The bottom of a frustrated band on an infinite decorated chain of three sites per cell

The operator cᵢ† puts a particle on site i. H is the sum of h over all shifts of the site numbers by multiples of 3. Enclose the lowest one-particle energy E₀ for
  (a) h = (2c₁†c₂ + 2c₁†c₃ + 2c₁†c₅ − c₂†c₅ − c₃†c₄ + 2c₃†c₆ + h.c.) + c₁†c₁ − c₂†c₂ − c₃†c₃
  (b) h = (2c₁†c₂ − 2c₁†c₃ + 2c₁†c₅ + c₂†c₅ + 2c₃†c₄ + c₃†c₆ + h.c.) − c₁†c₁ + c₂†c₂ − c₃†c₃
  (c) h = (−c₁†c₂ − 2c₁†c₃ − c₁†c₅ − c₂†c₅ + c₃†c₄ − 2c₃†c₆ + h.c.)
  (d) h = (2c₁†c₂ + c₁†c₃ + 2c₁†c₅ + c₂†c₅ + c₃†c₄ + c₃†c₆ + h.c.) + c₂†c₂

Bounds are rounded outwards (lower ones down, upper ones up). Percentages come from the rounded numbers as printed.

(a) For amplitudes that gain a phase z = exp(ik) per cell, H becomes
  [1, 2 + 2z, 2 − z⁻¹]
  [2 + 2z⁻¹, −1 − z − z⁻¹, 0]
  [2 − z, 0, −1 + 2z + 2z⁻¹]
Making every hopping negative can only lower E₀, as replacing ψ by |ψ| shows. The least ratio Hψ/ψ of any positive ψ is then a lower bound (Barta). With all hoppings negative and z = 1, (5, 5, 7) goes to (−36, −35, −50), so E₀ ≥ −36/5 = −7.2.

With the true signs, and x = cos k in [−1, 1], the leading minors of H + 6.3 are
  7.3
  −22.6x + 30.69 ≥ 8.09, least at x = 1
  −98.4x² + 34.18x + 136.157 ≥ 3.577, least at x = −1
The last is never negative and the others are positive, so by Sylvester's criterion E₀ ≥ −6.3. But det(H + 6.2) = −97.6x² + 32.08x + 127.088 is −2.592 at x = −1, so a level lies below −6.2.

Hence −6.3 ≤ E₀ ≤ −6.2, a gap of 1.7% of the upper bound's depth below the spectrum's mean (at −1/3). Numerically (uncertified) E₀ ≈ −6.2426, so the lower bound has 57% of the slack.

(b) Now H(z) is
  [−1, 2 + 2z, −2 + 2z⁻¹]
  [2 + 2z⁻¹, 1 + z + z⁻¹, 0]
  [−2 + 2z, 0, −1 + z + z⁻¹]
With all hoppings negative and z = 1, (8, 5, 8) goes to (−60, −37, −56), so E₀ ≥ −15/2 = −7.5.

With the true signs, the leading minors of H + 6.2 are
  5.2
  2.4x + 29.44 ≥ 27.04, least at x = −1
  20.8x² + 112.96x + 95.488 ≥ 3.328, least at x = −1
So E₀ ≥ −6.2. But det(H + 6.1) = 20.4x² + 108.44x + 87.071 is −0.969 at x = −1, so a level lies below −6.1.

Hence −6.2 ≤ E₀ ≤ −6.1, a gap of 1.7% of the upper bound's depth below the spectrum's mean (at −1/3). Numerically E₀ ≈ −6.1231, so the lower bound has 77% of the slack.

(c) Now H(z) is
  [0, −1 − z, −2 + z⁻¹]
  [−1 − z⁻¹, −z − z⁻¹, 0]
  [−2 + z, 0, −2z − 2z⁻¹]
With all hoppings negative and z = 1, (2, 1, 3) goes to (−11, −6, −18), so E₀ ≥ −6.

With the true signs, the leading minors of H + 4.4 are
  4.4
  −10.8x + 17.36 ≥ 6.56, least at x = 1
  35.2x² − 89.36x + 54.384 ≥ 0.224, least at x = 1
So E₀ ≥ −4.4. But det(H + 4.3) = 34.4x² − 84.34x + 49.407 is −0.533 at x = 1, so a level lies below −4.3.

Hence −4.4 ≤ E₀ ≤ −4.3, a gap of 2.3% of the upper bound's depth below the spectrum's mean (at 0). Numerically E₀ ≈ −4.3723, so the upper bound has 72% of the slack.

(d) Now H(z) is
  [0, 2 + 2z, 1 + z⁻¹]
  [2 + 2z⁻¹, 1 + z + z⁻¹, 0]
  [1 + z, 0, z + z⁻¹]
With all hoppings negative and z = 1, (8, 8, 5) goes to (−42, −40, −26), so E₀ ≥ −21/4 = −5.25.

With the true signs, the leading minors of H + 3.3 are
  3.3
  −1.4x + 6.19 ≥ 4.79, least at x = 1
  −6.8x² − 4.84x + 11.827 ≥ 0.187, least at x = 1
So E₀ ≥ −3.3. But det(H + 3.2) = −7.2x² − 6.64x + 9.008 is −4.832 at x = 1, so a level lies below −3.2.

Hence −3.3 ≤ E₀ ≤ −3.2, a gap of 2.8% of the upper bound's depth below the spectrum's mean (at 1/3). Numerically E₀ ≈ −3.2964, so the upper bound has 96% of the slack.